Which empty orbitals to use in a restricted T2′ condition

Example 1: triplet formyl cyanide, in 6-31G

Triplet formyl cyanide (C₂HNO, SMILES O=CC#N, with its heavy atoms numbered from the left). Its nuclei are fixed at these points, in Å:
O −0.377 −1.598 0
C2 0.397 −0.619 0
C3 0.093 0.724 0
N −0.201 1.847 0
H 1.49 −0.77 0
We keep 20 electrons in 34 localized ROHF/6-31G orbitals of the triplet, and freeze 8 core electrons. Filled in Hartree–Fock: 1 = sp(O), 2 = σ(O–C2), 3 = πz(O–C2), 4 = σ(C2–C3), 5 = σ(C2–H), 6 = σ(C3–N), 7 = πz(C3–N), 8 = π(C3–N), 9 = sp(N). Half filled: 10 = p(O), 11 = pz(O) − pz(C2) + pz(N). Empty: 12 = σ*(O–C2), 13 = σ*(C2–C3), 14 = σ*(C2–H), 15 = σ*(C3–N), 16 = πz*(C3–N), 17 = π*(C3–N). Outer (empty, and beyond the valence shells): 18–21 = s, px, py, pz on O; 22–25 = s, px, py, pz on C2; 26–29 = s, px, py, pz on C3; 30–33 = s, px, py, pz on N; 34 = s on H.

H is the Hamiltonian in these orbitals, defined by its integrals rounded to doubles, and E₀ is its lowest triplet energy, in this finite basis and not the continuum. Energies are in millihartree, measured from the Hartree–Fock energy, rounded to −205.41168 hartree. Hartree–Fock means the solution that our iterations reach, which need not be the lowest. Bounds are proved, rounding errors included, and other numbers are only computed. The bounds are rounded outwards, and the windows between them come from the printed numbers. A solve can stop short of its optimum, usually by under 0.1 millihartree, so two solves of the same program can differ slightly.

A lower bound L comes from a semidefinite program that writes H − L as a sum of squares, plus terms that vanish at this electron number and spin. The P, Q and G conditions supply the squares O†O in which O is a sum of terms a_p a_q (P), of terms a†_p a†_q (Q), or of terms a†_p a_q and a constant (G). The T2′ condition supplies (C + u)†(C + u) + (C + v)(C + v)†, whose three-body parts cancel. Here C is a sum of cubic terms a†_p a_q a_r, and u and v are sums of single annihilators. We take the state with S_z = S, and use the terms of T2′ that change S_z by ½. The dual program minimizes the energy over one- and two-electron density matrices that give the vanishing terms a zero mean and no allowed square a negative one. No real state need have these relaxed density matrices. A square's mean is a quadratic form in its coefficients, so each condition says that this form's matrix has no negative eigenvalue. To write it, we normal-order the terms with respect to Hartree–Fock, and count distinct products of spin-orbital operators as orthonormal.

An upper bound comes from a trial state, for which we try two or more choices of orbitals and starting point, suggested by a rough solve with T2′, and keep the most promising. Apart from the bound, we compute the state's second-order perturbation correction, from a random sample of its terms if there are too many to sum.

A selected-CI trial state of about 1 million determinants in localized orbitals gives E₀ ≤ −386.5, and second-order perturbation theory would lower its energy by 8.4. P, Q and G give E₀ ≥ −530.1, so the window between the bounds is 143.6 wide.

The whole T2′ matrix has rows for 34³ = 39304 index triples pqr. To keep it small, we allow only the triples with at least two indices among the 11 occupied orbitals and k of the 23 empty ones, with any u and v. Rotating the empty orbitals among themselves changes neither E₀ nor the bound from P, Q and G, but it does change this restricted bound. So we compare several ways to choose and order them. For each we list the first few by their main components, with their Fock energies and their occupations in the trial state, which has 0.314 electrons in all the empty orbitals. Then for each k we give the share of those electrons that the k orbitals hold, from their unrounded occupations, and the lowest and fifth-lowest eigenvalues of the restricted matrix at the relaxed density matrices of P, Q and G. These are in thousandths. A negative eigenvalue is a violation, and any above −0.05 is shown as 0.

Canonical orbitals diagonalize the spin-averaged Fock matrix, lowest first.
number | main components | Fock energy | occupation
1 | 0.84 π*(C3–N) + 0.30 σ*(C2–H) + 0.28 σ*(O–C2) | 161 | 0.059
2 | 0.69 σ*(C2–H) − 0.52 outer s(H) | 244 | 0.017
3 | 0.96 πz*(C3–N) | 272 | 0.062
4 | 0.59 outer s(C3) + 0.49 σ*(C3–N) − 0.38 σ*(C2–C3) | 384 | 0.014
5 | 0.60 outer py(C2) + 0.53 σ*(O–C2) − 0.37 π*(C3–N) | 433 | 0.015
6 | 0.62 σ*(C2–C3) + 0.43 outer py(C2) − 0.34 σ*(O–C2) | 527 | 0.017
Restricted to the first k of these:
k | triples | share of the electrons | lowest eigenvalue | fifth | E₀ ≥ | gain
2 | 12844 | 24% | −56.0 | −39.3 | −446.9 | 83.2
5 | 17920 | 53% | −59.0 | −43.7 | −428.6 | 101.5
8 | 23104 | 63% | −59.7 | −46.7 | −420.0 | 110.1
9 | 24800 | 66% | −60.0 | −47.1 | −417.6 | 112.5
12 | 29624 | 74% | −60.5 | −48.8 | −412.4 | 117.7

Exchange orbitals diagonalize the exchange operator of the occupied orbitals that aren't frozen, largest first.
number | main components | Fock energy | occupation
1 | 0.83 σ*(O–C2) + 0.43 π*(C3–N) | 657 | 0.041
2 | 0.97 πz*(C3–N) | 456 | 0.068
3 | 0.79 π*(C3–N) − 0.36 σ*(C3–N) − 0.30 σ*(O–C2) | 556 | 0.053
4 | 0.76 σ*(C3–N) − 0.39 σ*(C2–C3) + 0.34 π*(C3–N) | 858 | 0.029
5 | 0.84 σ*(C2–C3) + 0.45 σ*(C3–N) | 1116 | 0.015
6 | 0.92 σ*(C2–H) + 0.28 outer s(H) | 850 | 0.020
Restricted to the first k of these:
k | triples | share of the electrons | lowest eigenvalue | fifth | E₀ ≥ | gain
2 | 12844 | 35% | −56.3 | −39.2 | −442.8 | 87.3
5 | 17920 | 66% | −58.8 | −44.3 | −425.0 | 105.1
8 | 23104 | 80% | −60.0 | −48.2 | −416.4 | 113.7
9 | 24800 | 83% | −60.3 | −48.3 | −413.2 | 116.9
12 | 29624 | 88% | −60.8 | −49.4 | −409.0 | 121.1

Bare-core orbitals diagonalize the one-electron Hamiltonian in the field of just the nuclei and any frozen core, lowest first.
number | main components | Fock energy | occupation
1 | 0.93 σ*(O–C2) | 788 | 0.028
2 | 0.91 σ*(C2–C3) | 735 | 0.024
3 | 0.96 πz*(C3–N) | 486 | 0.065
4 | 0.94 π*(C3–N) | 480 | 0.065
5 | 0.94 σ*(C3–N) | 1258 | 0.017
6 | 0.91 σ*(C2–H) − 0.30 outer px(C2) | 743 | 0.021
Restricted to the first k of these:
k | triples | share of the electrons | lowest eigenvalue | fifth | E₀ ≥ | gain
2 | 12844 | 17% | −55.3 | −38.5 | −443.5 | 86.6
5 | 17920 | 64% | −58.6 | −43.8 | −425.1 | 105.0
8 | 23104 | 76% | −59.8 | −48.5 | −416.2 | 113.9
9 | 24800 | 78% | −60.1 | −49.0 | −414.6 | 115.5
12 | 29624 | 84% | −60.6 | −50.1 | −410.2 | 119.9

MP2 natural orbitals diagonalize the density matrix of MP2's double excitations, most occupied first.
number | main components | Fock energy | occupation
1 | 0.98 π*(C3–N) | 288 | 0.074
2 | 0.99 πz*(C3–N) | 378 | 0.070
3 | 0.75 σ*(C3–N) − 0.52 σ*(C2–C3) | 770 | 0.028
4 | 0.86 σ*(O–C2) − 0.29 σ*(C3–N) | 857 | 0.025
5 | 0.92 σ*(C2–H) | 661 | 0.021
6 | 0.77 σ*(C2–C3) + 0.34 σ*(C3–N) + 0.29 σ*(C2–H) | 1024 | 0.015
Restricted to the first k of these:
k | triples | share of the electrons | lowest eigenvalue | fifth | E₀ ≥ | gain
2 | 12844 | 46% | −56.9 | −40.2 | −442.0 | 88.1
5 | 17920 | 69% | −59.0 | −45.6 | −424.5 | 105.6
8 | 23104 | 82% | −60.1 | −48.7 | −414.8 | 115.3
9 | 24800 | 85% | −60.6 | −49.1 | −412.8 | 117.3
12 | 29624 | 92% | −61.1 | −49.9 | −408.5 | 121.6

All triples give E₀ ≥ −404.1, a window of 17.6, which is a gain of 126.0. As shares of that gain:
k | share of the triples | best orbitals | worst
2 | 33% | MP2 natural, 70% | canonical, 66%
5 | 46% | MP2 natural, 84% | canonical, 81%
8 | 59% | MP2 natural, 92% | canonical, 87%
9 | 63% | MP2 natural, 93% | canonical, 89%
12 | 75% | MP2 natural, 97% | canonical, 93%

Example 2: H₃C···H···SH with H1 1.48 Å from C and 1.44 Å from S (doublet), in 6-31G

The definitions and methods carry over from above, with every symbol now referring to this example.

The reacting complex H₃C···H···SH, with H1 1.48 Å from C and 1.44 Å from S, in a straight line. Its nuclei are fixed at these points, in Å:
H1 0.041 0.376 0
C 0.008 1.856 0
H3 1.02 2.239 0
H4 −0.51 2.205 0.884
H5 −0.51 2.205 −0.884
S 0.073 −1.063 0
H7 −1.251 −1.148 0
We keep 15 electrons in 26 localized ROHF/6-31G orbitals of the doublet, and freeze 12 core electrons. Filled in Hartree–Fock: 1 = σ(H1–S), 2 = σ(C–H3), 3 = σ(C–H4), 4 = σ(C–H5), 5 = sp(S), 6 = pz(S), 7 = σ(S–H7). Half filled: 8 = sp(C) − py(S). Empty: 9 = σ*(C–H1–S), 10 = σ*(C–H3), 11 = σ*(C–H4), 12 = σ*(C–H5), 13 = σ*(S–H7). Outer (empty, and beyond the valence shells): 14 = s on H1; 15–18 = s, px, py, pz on C; 19 = s on H3; 20 = s on H4; 21 = s on H5; 22–25 = s, px, py, pz on S; 26 = s on H7.

H is the Hamiltonian in these orbitals, defined by its integrals rounded to doubles, and E₀ is its lowest doublet energy, in this finite basis and not the continuum. Energies are in millihartree, measured from the Hartree–Fock energy, rounded to −438.14541 hartree.

A selected-CI trial state of about 500,000 determinants in localized orbitals gives E₀ ≤ −184.8, and second-order perturbation theory would lower its energy by 1.3. P, Q and G give E₀ ≥ −235.4, so the window between the bounds is 50.6 wide.

The whole T2′ matrix has rows for 26³ = 17576 index triples pqr. To keep it small, we allow only the triples with all three indices among the 8 occupied orbitals and k of the 18 empty ones, with any u and v. Rotating the empty orbitals among themselves changes neither E₀ nor the bound from P, Q and G, but it does change this restricted bound. So we compare several ways to choose and order them. For each we list the first few by their main components, with their Fock energies and their occupations in the trial state, which has 0.193 electrons in all the empty orbitals.

Canonical orbitals diagonalize the spin-averaged Fock matrix, lowest first.
number | main components | Fock energy | occupation
1 | 0.86 σ*(S–H7) − 0.33 outer s(H7) − 0.25 outer px(S) | 199 | 0.024
2 | 0.45 σ*(C–H5) + 0.45 σ*(C–H4) + 0.45 σ*(C–H3) | 246 | 0.013
3 | 0.55 σ*(C–H3) − 0.38 outer s(H3) + 0.36 σ*(C–H1–S) | 299 | 0.016
4 | 0.56 σ*(C–H4) − 0.56 σ*(C–H5) − 0.37 outer s(H4) | 301 | 0.015
5 | 0.63 σ*(C–H1–S) + 0.46 outer py(S) − 0.34 σ*(C–H3) | 305 | 0.019
6 | 0.74 outer px(S) − 0.50 outer s(S) − 0.26 outer s(H7) | 498 | 0.006
Restricted to the first k of these:
k | triples | share of the electrons | lowest eigenvalue | fifth | E₀ ≥ | gain
3 | 1331 | 28% | −7.3 | −4.3 | −234.0 | 1.4
6 | 2744 | 49% | −14.2 | −7.8 | −229.2 | 6.2
8 | 4096 | 60% | −17.7 | −10.5 | −223.6 | 11.8
11 | 6859 | 75% | −23.1 | −14.8 | −213.9 | 21.5
15 | 12167 | 92% | −27.6 | −19.6 | −200.0 | 35.4

Localized orbitals are those listed above, valence before outer, and then by falling occupation in the trial state.
number | main components | Fock energy | occupation
1 | σ*(C–H1–S) | 513 | 0.037
2 | σ*(S–H7) | 368 | 0.031
3 | σ*(C–H4) | 612 | 0.022
4 | σ*(C–H5) | 612 | 0.022
5 | σ*(C–H3) | 613 | 0.022
6 | outer pz(S) | 556 | 0.013
Restricted to the first k of these:
k | triples | share of the electrons | lowest eigenvalue | fifth | E₀ ≥ | gain
3 | 1331 | 47% | −16.8 | −9.3 | −229.8 | 5.6
6 | 2744 | 76% | −22.3 | −17.2 | −219.0 | 16.4
8 | 4096 | 83% | −24.6 | −18.5 | −213.8 | 21.6
11 | 6859 | 90% | −27.0 | −20.3 | −204.4 | 31.0
15 | 12167 | 97% | −29.5 | −22.3 | −195.4 | 40.0

MP2 natural orbitals diagonalize the density matrix of MP2's double excitations, most occupied first.
number | main components | Fock energy | occupation
1 | 0.80 σ*(C–H1–S) − 0.57 σ*(S–H7) | 444 | 0.039
2 | 0.78 σ*(S–H7) + 0.56 σ*(C–H1–S) | 483 | 0.029
3 | 0.66 σ*(C–H4) − 0.66 σ*(C–H5) − 0.31 outer pz(C) | 640 | 0.023
4 | 0.75 σ*(C–H3) − 0.39 σ*(C–H5) − 0.39 σ*(C–H4) | 641 | 0.023
5 | 0.57 σ*(C–H3) + 0.56 σ*(C–H5) + 0.56 σ*(C–H4) | 681 | 0.020
6 | 0.98 outer pz(S) | 539 | 0.013
Restricted to the first k of these:
k | triples | share of the electrons | lowest eigenvalue | fifth | E₀ ≥ | gain
3 | 1331 | 48% | −15.5 | −7.9 | −230.5 | 4.9
6 | 2744 | 77% | −20.9 | −15.7 | −219.7 | 15.7
8 | 4096 | 85% | −23.7 | −17.2 | −213.7 | 21.7
11 | 6859 | 93% | −27.5 | −20.4 | −203.7 | 31.7
15 | 12167 | 99% | −29.9 | −22.6 | −192.4 | 43.0

Relaxed natural orbitals diagonalize the relaxed density matrix of P, Q and G, most occupied first.
number | main components | Fock energy | occupation
1 | 0.91 σ*(C–H1–S) − 0.39 σ*(S–H7) | 423 | 0.040
2 | 0.91 σ*(S–H7) + 0.39 σ*(C–H1–S) | 421 | 0.029
3 | 0.70 σ*(C–H5) − 0.70 σ*(C–H4) | 579 | 0.024
4 | 0.80 σ*(C–H3) − 0.42 σ*(C–H4) − 0.42 σ*(C–H5) | 582 | 0.023
5 | 0.59 σ*(C–H3) + 0.56 σ*(C–H5) + 0.56 σ*(C–H4) | 610 | 0.020
6 | 0.95 outer pz(S) + 0.28 outer pz(C) | 539 | 0.013
Restricted to the first k of these:
k | triples | share of the electrons | lowest eigenvalue | fifth | E₀ ≥ | gain
3 | 1331 | 48% | −16.5 | −8.5 | −230.1 | 5.3
6 | 2744 | 77% | −22.4 | −17.0 | −219.0 | 16.4
8 | 4096 | 85% | −25.5 | −18.5 | −213.2 | 22.2
11 | 6859 | 93% | −28.1 | −20.8 | −203.5 | 31.9
15 | 12167 | 98% | −30.5 | −22.8 | −193.3 | 42.1

Excess orbitals diagonalize the relaxed density matrix of P, Q and G minus the trial state's, largest first.
number | main components | Fock energy | occupation
1 | 0.74 σ*(C–H1–S) − 0.33 σ*(C–H5) − 0.33 σ*(C–H4) | 384 | 0.029
2 | 0.45 σ*(C–H5) + 0.45 σ*(C–H4) + 0.40 σ*(C–H1–S) | 429 | 0.019
3 | 0.64 σ*(C–H4) − 0.64 σ*(C–H5) + 0.30 outer pz(S) | 461 | 0.019
4 | 0.87 σ*(C–H3) + 0.33 σ*(C–H1–S) | 447 | 0.021
5 | 0.71 σ*(S–H7) − 0.39 σ*(C–H5) − 0.39 σ*(C–H4) | 398 | 0.025
6 | 0.83 outer pz(S) + 0.33 outer pz(C) − 0.25 σ*(C–H4) | 536 | 0.014
Restricted to the first k of these:
k | triples | share of the electrons | lowest eigenvalue | fifth | E₀ ≥ | gain
3 | 1331 | 35% | −13.1 | −7.8 | −232.2 | 3.2
6 | 2744 | 67% | −20.8 | −14.7 | −222.5 | 12.9
8 | 4096 | 79% | −24.4 | −17.1 | −215.8 | 19.6
11 | 6859 | 91% | −27.7 | −20.1 | −205.2 | 30.2
15 | 12167 | 97% | −30.0 | −22.4 | −194.8 | 40.6

All triples give E₀ ≥ −187.3, a window of 2.5, which is a gain of 48.1. As shares of that gain:
k | share of the triples | best orbitals | worst
3 | 7.6% | localized, 12% | canonical, 2.9%
6 | 16% | localized and relaxed natural, 34% | canonical, 13%
8 | 23% | relaxed natural, 46% | canonical, 25%
11 | 39% | relaxed natural, 66% | canonical, 45%
15 | 69% | MP2 natural, 89% | canonical, 74%

Example 3: NO at 1.16 Å (doublet), in 6-311G

The definitions and methods carry over from above, with every symbol now referring to this example.

NO, with its nuclei 1.16 Å apart along z. We keep 11 electrons in 24 localized ROHF/6-311G orbitals of the doublet, and freeze 4 core electrons. Filled in Hartree–Fock: 1 = sp(N), 2 = σ(N–O), 3 = πx(N–O), 4 = πy(N–O), 5 = sp(O). Half filled: 6 = πx*(N–O). Empty: 7 = πy*(N–O), 8 = σ*(N–O). Outer (empty, and beyond the valence shells): 9–16 = s, s′, px, py, pz, px′, py′, pz′ on N; 17–24 = s, s′, px, py, pz, px′, py′, pz′ on O.

H is the Hamiltonian in these orbitals, defined by its integrals rounded to doubles, and E₀ is its lowest doublet energy, in this finite basis and not the continuum. Energies are in millihartree, measured from the Hartree–Fock energy, rounded to −129.20490 hartree.

A selected-CI trial state of about 500,000 determinants in natural orbitals gives E₀ ≤ −258.2, and second-order perturbation theory would lower its energy by 0.46. P, Q and G give E₀ ≥ −323.4, so the window between the bounds is 65.2 wide.

The whole T2′ matrix has rows for 24³ = 13824 index triples pqr. To keep it small, we allow only the triples with all three indices among the 6 occupied orbitals and k of the 18 empty ones, with any u and v. Rotating the empty orbitals among themselves changes neither E₀ nor the bound from P, Q and G, but it does change this restricted bound. So we compare several ways to choose and order them. For each we list the first few by their main components, with their Fock energies and their occupations in the trial state, which has 0.191 electrons in all the empty orbitals.

Canonical orbitals diagonalize the spin-averaged Fock matrix, lowest first.
number | main components | Fock energy | occupation
1 | 0.98 πy*(N–O) | 80 | 0.084
2 | 0.69 σ*(N–O) − 0.65 outer pz(N) | 473 | 0.014
3 | 0.96 outer px(N) | 740 | 0.011
4 | 0.93 outer py(N) + 0.28 outer py(O) | 754 | 0.007
5 | 0.64 outer pz(N) − 0.53 outer s(N) − 0.40 outer pz(O) | 813 | 0.013
6 | 0.74 outer s(N) + 0.41 σ*(N–O) − 0.36 outer pz(O) | 834 | 0.011
Restricted to the first k of these:
k | triples | share of the electrons | lowest eigenvalue | fifth | E₀ ≥ | gain
2 | 512 | 52% | −16.1 | −9.5 | −319.4 | 4.0
5 | 1331 | 68% | −21.2 | −13.9 | −311.7 | 11.7
8 | 2744 | 89% | −28.2 | −19.4 | −291.7 | 31.7
11 | 4913 | 97% | −33.5 | −23.4 | −275.5 | 47.9
16 | 10648 | 100% | −34.2 | −23.8 | −261.9 | 61.5

MP2 natural orbitals diagonalize the density matrix of MP2's double excitations, most occupied first.
number | main components | Fock energy | occupation
1 | 0.98 πy*(N–O) | 199 | 0.093
2 | 0.95 σ*(N–O) | 872 | 0.034
3 | 0.82 outer px(O) + 0.49 outer px′(O) + 0.30 outer px(N) | 1296 | 0.014
4 | 0.65 outer s(O) + 0.60 outer s(N) + 0.32 outer pz(O) | 998 | 0.014
5 | 0.63 outer s(N) − 0.45 outer s(O) − 0.43 outer pz(N) | 1086 | 0.010
6 | 0.93 outer px(N) | 1159 | 0.009
Restricted to the first k of these:
k | triples | share of the electrons | lowest eigenvalue | fifth | E₀ ≥ | gain
2 | 512 | 66% | −17.7 | −11.0 | −315.5 | 7.9
5 | 1331 | 86% | −22.3 | −15.5 | −301.8 | 21.6
8 | 2744 | 97% | −28.5 | −21.3 | −281.6 | 41.8
11 | 4913 | 99% | −33.1 | −23.2 | −270.7 | 52.7
16 | 10648 | 100% | −34.2 | −23.8 | −261.8 | 61.6

Relaxed natural orbitals diagonalize the relaxed density matrix of P, Q and G, most occupied first.
number | main components | Fock energy | occupation
1 | πy*(N–O) | 103 | 0.091
2 | 0.98 σ*(N–O) | 804 | 0.034
3 | 0.74 outer s(N) + 0.53 outer s(O) + 0.25 outer pz(O) | 904 | 0.014
4 | 0.75 outer py(O) + 0.54 outer py(N) + 0.37 outer py′(O) | 1077 | 0.009
5 | 0.77 outer px(O) + 0.51 outer px(N) + 0.37 outer px′(O) | 1048 | 0.014
6 | 0.54 outer s(O) + 0.51 outer pz(N) − 0.42 outer s(N) | 1056 | 0.010
Restricted to the first k of these:
k | triples | share of the electrons | lowest eigenvalue | fifth | E₀ ≥ | gain
2 | 512 | 65% | −24.4 | −15.8 | −314.8 | 8.6
5 | 1331 | 85% | −28.9 | −19.1 | −303.4 | 20.0
8 | 2744 | 96% | −32.1 | −21.9 | −284.2 | 39.2
11 | 4913 | 99% | −33.9 | −23.6 | −271.6 | 51.8
16 | 10648 | 100% | −34.2 | −23.8 | −261.8 | 61.6

Excess orbitals diagonalize the relaxed density matrix of P, Q and G minus the trial state's, largest first.
number | main components | Fock energy | occupation
1 | πy*(N–O) | 95 | 0.090
2 | 0.61 outer s(N) + 0.53 outer s(O) − 0.52 σ*(N–O) | 817 | 0.017
3 | 0.73 outer py(N) + 0.63 outer py(O) + 0.27 outer py′(O) | 952 | 0.008
4 | 0.76 σ*(N–O) + 0.53 outer s(N) − 0.32 outer pz(N) | 744 | 0.022
5 | 0.81 outer pz(N) − 0.42 outer pz(O) + 0.27 outer s(O) | 830 | 0.007
6 | 0.67 outer py(N) − 0.63 outer py(O) − 0.37 outer py′(O) | 1172 | 0.005
Restricted to the first k of these:
k | triples | share of the electrons | lowest eigenvalue | fifth | E₀ ≥ | gain
2 | 512 | 56% | −20.5 | −12.6 | −318.8 | 4.6
5 | 1331 | 75% | −27.1 | −17.3 | −305.6 | 17.8
8 | 2744 | 93% | −32.7 | −21.9 | −286.4 | 37.0
11 | 4913 | 97% | −33.7 | −23.4 | −274.9 | 48.5
16 | 10648 | 99% | −34.1 | −23.6 | −266.1 | 57.3

All triples give E₀ ≥ −261.6, a window of 3.4, which is a gain of 61.8. As shares of that gain:
k | share of the triples | best orbitals | worst
2 | 3.7% | relaxed natural, 14% | canonical, 6.5%
5 | 9.6% | MP2 natural, 35% | canonical, 19%
8 | 20% | MP2 natural, 68% | canonical, 51%
11 | 36% | MP2 natural, 85% | canonical, 78%
16 | 77% | MP2 natural and relaxed natural, 100% | excess, 93%